Ground-state conditions on ⟨X⟩ for the transverse-field Ising ferromagnet on the pendant-spin dice lattice, J = (−1, −1, −1), h = 2.5

Spins 1/2 with Pauli matrices X, Y, Z sit on the infinite dice lattice with one extra site hanging from every site. Its 2D cell has six sites (A, B1, B2, C1, C2, D), and B1(1,0) is B1 shifted by (1,0) cells. Each cell's nine bonds form three symmetry classes:
class 1, J₁ = −1: A–B1, A–B1(1,0), A–B1(0,1), A–B2, A–B2(−1,0), A–B2(0,−1) (making a connected net)
class 2, J₂ = −1: B1–C2, B2–C1 (to the pendant sites, making dimers)
class 3, J₃ = −1: A–D (to the pendant sites, making dimers)
H = Σ J ZᵢZⱼ − h Σ Xᵢ counts each bond once, with h = 2.5. Bound x(C), the mean of ⟨X⟩ over the C sites, from both sides, for every periodic state that has the least energy per site, e.

Bounds and ranges are rounded outwards (lower ends down, upper ends up). Widths and percentages come from the printed numbers.

Let z₁, z₂, z₃ be the means of ⟨ZZ⟩ over each class and x(A), x(B), x(C), x(D) those of ⟨X⟩ over each letter's sites. Then e = −z₁ − (1/3)z₂ − (1/6)z₃ − (5/12)x(A) − (5/6)x(B) − (5/6)x(C) − (5/12)x(D). A ground state is stationary, ⟨[H, O]⟩ = 0 for any local O. It is also stable, ⟨P†[H, P]⟩ ≥ 0, as no local operator P can lower its energy (Bratteli–Kishimoto–Robinson). Both conditions are linear in the state, so they survive averaging over symmetries.

Call C1 site 0 and its neighbour B2 site 1. Then
  [H, Z₀]/2i = 2.5 Y₀
  [H, Y₀]/2i = −2.5 Z₀ + X₀Z₁
For P = aZ₀ + ibY₀, stability reads a²(2.5 x(C)) + 2ab(2.5) + b²(2.5 x(C) + z₂) ≥ 0 for all real a and b. So x(C) > 0 and, since |⟨ZZ⟩| ≤ 1, the determinant gives 2.5 x(C)² + x(C) ≥ 2.5. That alone proves x(C) ≥ 0.819.
Stationarity of Y₀Z₁, with equivalent strings merged, is
  x(C) + 2.5 ⟨Y₀Y₁⟩ − 2.5 z₂ = 0.

Any state bounds e from above. These repeat a unit along the given cell vectors, perhaps with commuting or disjoint gates on top, so that interval arithmetic can evaluate them on the infinite lattice.
optimized unit | repeated by | e ≤
six unentangled spins | (1,0) (0,1) | −2.7212
six spins with 9 commuting gates exp(−iθSᶻSᶻ), one a bond, in local axes | (1,0) (0,1) | −2.7409
one 16-site and one 2-site cluster | (1,1) (1,−2) | −2.7383
one 16-site and one 8-site cluster joined by three 4-site gates | (2,0) (0,2) | −2.7414

The matrix ⟨P†Q⟩ over any list of operators is positive semidefinite in every state. A ground state averaged over symmetries keeps its energy, so entries can be equated under translations and 12 point operations, and many vanish or coincide by spin symmetries and time reversal. Optimizing over the remaining entries, or moments, is a semidefinite program, whose dual certificate is verified in interval arithmetic. Lists are centred on A, B1, C1 and D, with 1 included, and reach is the sum of an operator's sites' distances from the centre, in bonds. This positivity uses X, Y, Z to reach 2 (60+60+15+24); H's own bond strings to reach 1 (7+4+1+1); other Pauli strings on bonds to reach 1 (56+32+8+8); products of spins two steps apart to reach 2 (297+189+27+54). Stability uses X, Y, Z to reach 1 (24+15+6+6); bond strings to reach 1 (63+36+9+9). The equations come from those short products O of two listed operators whose commutator needs no new moment. Each row minimizes and maximizes x(C), and also e where no trial energy is assumed.
row | constraints | moments | equations | x(C) | width, of the possible 2 | e | seconds for x(C)
1 | positivity, and e at most the unentangled state's | 1405 | 0 | 0.852 to 0.999 | 7.4% | ≥ −2.7517 | 8
2 | positivity, and e at most the best trial state's | 1405 | 0 | 0.904 to 0.989 | 4.3% | ≥ −2.7517 | 9
3 | positivity and stationarity, with no trial state | 1405 | 92 | −0.980 to 0.980 | 98% | −2.7511 to 2.7511 | 8
4 | row 3, and stability for P on one site | 1405 | 92 | 0.943 to 0.978 | 1.8% | −2.7511 to −2.5128 | 8
5 | row 3, and stability for sums of one-site operators | 1405 | 92 | 0.955 to 0.978 | 1.2% | −2.7511 to −2.6317 | 12
6 | row 5, with bond strings in those sums | 1405 | 92 | 0.956 to 0.978 | 1.1% | −2.7511 to −2.6427 | 9
7 | row 6 without stationarity | 1405 | 0 | 0.956 to 0.978 | 1.1% | −2.7514 to −2.6360 | 11
8 | row 6, and e at most the best trial state's | 1405 | 92 | 0.956 to 0.963 | 0.35% | ≥ −2.7511 | 11
9 | row 8 with longer lists | 3507 | 377 | 0.956 to 0.961 | 0.25% | ≥ −2.7480 | 71

Row 9 takes X, Y, Z to reach 3 (132+123+60+60); H's own bond strings to reach 3 (25+22+4+7) for positivity and X, Y, Z to reach 3 (132+123+60+60) for stability. The trial energy alone (row 2) leaves a window of 0.085, stability and stationarity alone (row 6) leave 0.022, and together (row 8) they leave 0.007. With no wavefunction at all, the conditions prove e ≤ −2.6427, which is weaker than even the unentangled state.

The rows' certificates aren't printed. Row 9 gives the best lower bound on e, and a trial state the best upper one. So −2.7480 ≤ e ≤ −2.7414, which is 0.0202 to 0.0268 below the unentangled state's −2.7212. Quantum Monte Carlo on 864 sites at temperature 1/10 gives an uncertified −2.7425 ± 0.0006.
The result is 0.956 ≤ x(C) ≤ 0.961, from row 9. The unentangled state has 0.956, and the best trial state has 0.956. Row 8 also bounds other symmetry-averaged means:
mean | proved range
z₁ | 0.541 to 0.635
z₂ | 0.253 to 0.272
z₃ | 0.282 to 0.310
ZZ on A–C1 (2 steps apart) | 0.193 to 0.236
ZZ on A–A(1,0) (2 steps apart) | 0.597 to 0.733
ZZ on A–B1(1,1) (3 steps apart) | 0.479 to 0.630

At other fields, row 6 needs no trial state to give:
h | x(C) | e | width of e's range, relative to its lower end
1 | 0.724 to 0.857 | −1.7663 to −1.2514 | 29%
1.5 | 0.857 to 0.933 | −2.0404 to −1.7053 | 16%
2 | 0.922 to 0.964 | −2.3721 to −2.1701 | 8.5%
3 | 0.975 to 0.985 | −3.1727 to −3.1221 | 1.6%
3.5 | 0.986 to 0.990 | −3.6295 to −3.6072 | 0.61%
4.5 | 0.993 to 0.994 | −4.5906 to −4.5850 | 0.12%